Moment hierarchy for the spin-1/2 XXZ model on the simplex-decorated NbO net, J = (1, 1, 1), Δ = −0.25

Spins 1/2 with Pauli matrices X, Y, Z sit on the infinite NbO net with every site replaced by a fully connected group of sites, one for each of its bonds. Its 3D cell has twelve sites (A1 to A12), and A7(−1,−1,0) is A7 shifted by (−1,−1,0) cells. Each cell's 24 bonds form three symmetry classes:
class 1, J₁ = 1: A1–A3, A1–A4, A2–A3, A2–A4, A5–A6, A5–A8, A6–A7, A7–A8, A9–A10, A9–A12, A10–A11, A11–A12 (making squares)
class 2, J₂ = 1: A1–A2, A3–A4, A5–A7, A6–A8, A9–A11, A10–A12 (making dimers)
class 3, J₃ = 1: A1–A7(−1,−1,0), A2–A5, A3–A9, A4–A11(−1,0,−1), A6–A10(0,1,0), A8–A12(0,0,−1) (making dimers)
H = Σ J (XᵢXⱼ + YᵢYⱼ + Δ ZᵢZⱼ) counts each bond once, with Δ = −0.25. Bound the ground-state energy per site, e.

Bounds and proved ranges are rounded outwards (lower ends down, upper ends up), and a tiny safety margin can shift even round values. Gaps and percentages come from the printed numbers.

Let t₁, t₂, t₃ be the means of ⟨XX + YY⟩ over each class and z₁, z₂, z₃ those of ⟨ZZ⟩ over each class. Then e = t₁ + 0.5 t₂ + 0.5 t₃ − 0.25 z₁ − 0.125 z₂ − 0.125 z₃. Averaged over spin rotations about z, a bond has ⟨XX⟩ = ⟨YY⟩ = t/2. One bond splits into blocks with ZZ = −1 and 1, with levels −1.75, 2.25, −0.25. Term by term, e ≥ −2 × 1.75 = −3.5000.

Any state bounds e from above. These repeat a unit along the given cell vectors, perhaps with commuting or disjoint gates on top, so that interval arithmetic can evaluate them on the infinite lattice.
optimized unit | repeated by | e ≤
twelve unentangled spins | (1,0,0) (0,1,0) (0,0,1) | −1 + 10⁻⁶
twelve spins with 24 commuting gates exp(−iθSᶻSᶻ), one a bond, in local axes | (1,0,0) (0,1,0) (0,0,1) | −1.1738
two 12-site clusters | (1,1,0) (1,0,1) (0,1,1) | −1.1520
one 12-site cluster joined by three 4-site gates | (1,0,0) (0,1,0) (0,0,1) | −1.2046

The matrix ⟨P†Q⟩ over any list of operators is positive semidefinite in every state. A ground state averaged over symmetries keeps its energy, so entries can be equated under translations and 48 point operations, and many vanish or coincide by spin symmetries and time reversal. Optimizing over the remaining entries, or moments, is a semidefinite program, whose dual certificate is verified in interval arithmetic. The list is centred on A1, with 1 included, and reach is the sum of an operator's sites' distances from the centre, in bonds. For example, with A1, A3, A2, A7(−1,−1,0) as sites 0 to 3, the matrix's real part includes
P \ Q | X₀ | X₁ | X₂ | iZ₀Y₂ | iZ₀Y₃
X₀ | 1 | (1/2)t₁ | (1/2)t₂ | (1/2)t₂ | (1/2)t₃
X₁ | (1/2)t₁ | 1 | (1/2)t₁ | 0 | 0
X₂ | (1/2)t₂ | (1/2)t₁ | 1 | −z₂ | 0
iZ₀Y₂ | (1/2)t₂ | 0 | −z₂ | 1 | ⟨Y₂Y₃⟩
iZ₀Y₃ | (1/2)t₃ | 0 | 0 | ⟨Y₂Y₃⟩ | 1

rung | operators added (how many) | moments | e ≥ | relative gap to −1.2046 | seconds
1 | X, Y, Z to reach 1 (15); H's own bond strings to reach 1 (12) | 10 | −1.4288 | 19% | <0.1
2 | X, Y, Z to reach 4 (123); H's own bond strings to reach 5 (84) | 399 | −1.4288 | 19% | 0.2
3 | other Pauli strings on bonds to reach 4 (96) | 504 | −1.3602 | 13% | 0.4
4 | products of spins two steps apart to reach 2 (81) | 809 | −1.3555 | 13% | 0.9
5 | three-spin products to reach 2 (162) | 1269 | −1.3326 | 11% | 2
6 | H's own bond strings to reach 6 (111); other Pauli strings on bonds to reach 6 (222); products of spins two steps apart to reach 3 (135); three-spin products to reach 5 (594) | 4401 | −1.3092 | 8.7% | 30
Three-spin products live on connected triples.

Starting from rung 5's −1.3326, each group of operators is either dropped or extended by one shell, and the extensions' gains were used to choose rung 6:
operators | e ≥ if dropped | next reach (how many) | moments | e ≥ if extended
X, Y, Z | −1.3411 | 5 (231) | 1935 | −1.3322
H's own bond strings | −1.3408 | 6 (111) | 1433 | −1.3301
other Pauli strings on bonds | −1.3424 | 5 (168) | 1561 | −1.3214
products of spins two steps apart | −1.3355 | 3 (135) | 1474 | −1.3316
three-spin products | −1.3555 | 3 (351) | 1651 | −1.3151
Dropping three-spin products costs most, 0.0229 or 18% of that rung's gap. Of the extensions that were run, that of three-spin products gains most, 0.0175 or 14% of that rung's gap.

Rung 6 raises the −3.5000 found by hand to −1.3092, with a separate certificate that isn't printed. So −1.3092 ≤ e ≤ −1.2046, which is 0.2046 to 0.3092 below the unentangled state's −1. Diagonalizing 12 sites with periods (1,0,0) (0,1,0) (0,0,1) gives an uncertified −1.3282, which the lower bound rules out for the infinite lattice. Minimizing and maximizing a mean under rung 5 and e ≤ −1.2046 bounds it too.
symmetry-averaged mean | rung 6, uncertified | best trial state | proved range
t₁ | −0.437 | −0.170 | −1.234 to 0.017
t₂ | −0.437 | −0.943 | −1.630 to 0.907
t₃ | −1.501 | −1.286 | not run
z₁ | −0.081 | −0.029 | not run
z₂ | −0.081 | −0.207 | not run
z₃ | −0.530 | −0.370 | −0.886 to 0.011
XX on A1–A9 (2 steps) | 0.184 | not run | −0.064 to 0.510
XX on A1–A5 (2 steps) | 0.184 | not run | −0.489 to 0.593
XX on A1–A10(−1,0,0) (3 steps) | −0.174 | not run | −0.587 to 0.307
XX on A1–A10 (3 steps) | −0.057 | not run | not run
XX on A1–A6(0,−1,0) (4 steps) | 0.054 | not run | not run

At other values of Δ, rung 5 and a state with commuting gates, its repeating unit and angles chosen afresh for each row, give these bounds, beside some of the rung's uncertified means:
Δ | e ≥ | e ≤ | relative gap | z₁ | z₂ | z₃ | XX on A1–A9
−0.85 | −1.7001 | −1.6999 | 0.012% | 1.00 | 1.00 | 1.00 | 0.00
−0.65 | −1.3001 | −1.2999 | 0.015% | 1.00 | 1.00 | 1.00 | 0.00
−0.45 | −1.2613 | −1.1315 | 11% | −0.03 | −0.03 | −0.51 | 0.20
−0.05 | −1.4203 | −1.2351 | 15% | −0.13 | −0.13 | −0.56 | 0.18
0.15 | −1.5199 | −1.3077 | 16% | −0.15 | −0.15 | −0.59 | 0.17
0.55 | −1.7465 | −1.4738 | 19% | −0.19 | −0.19 | −0.64 | 0.15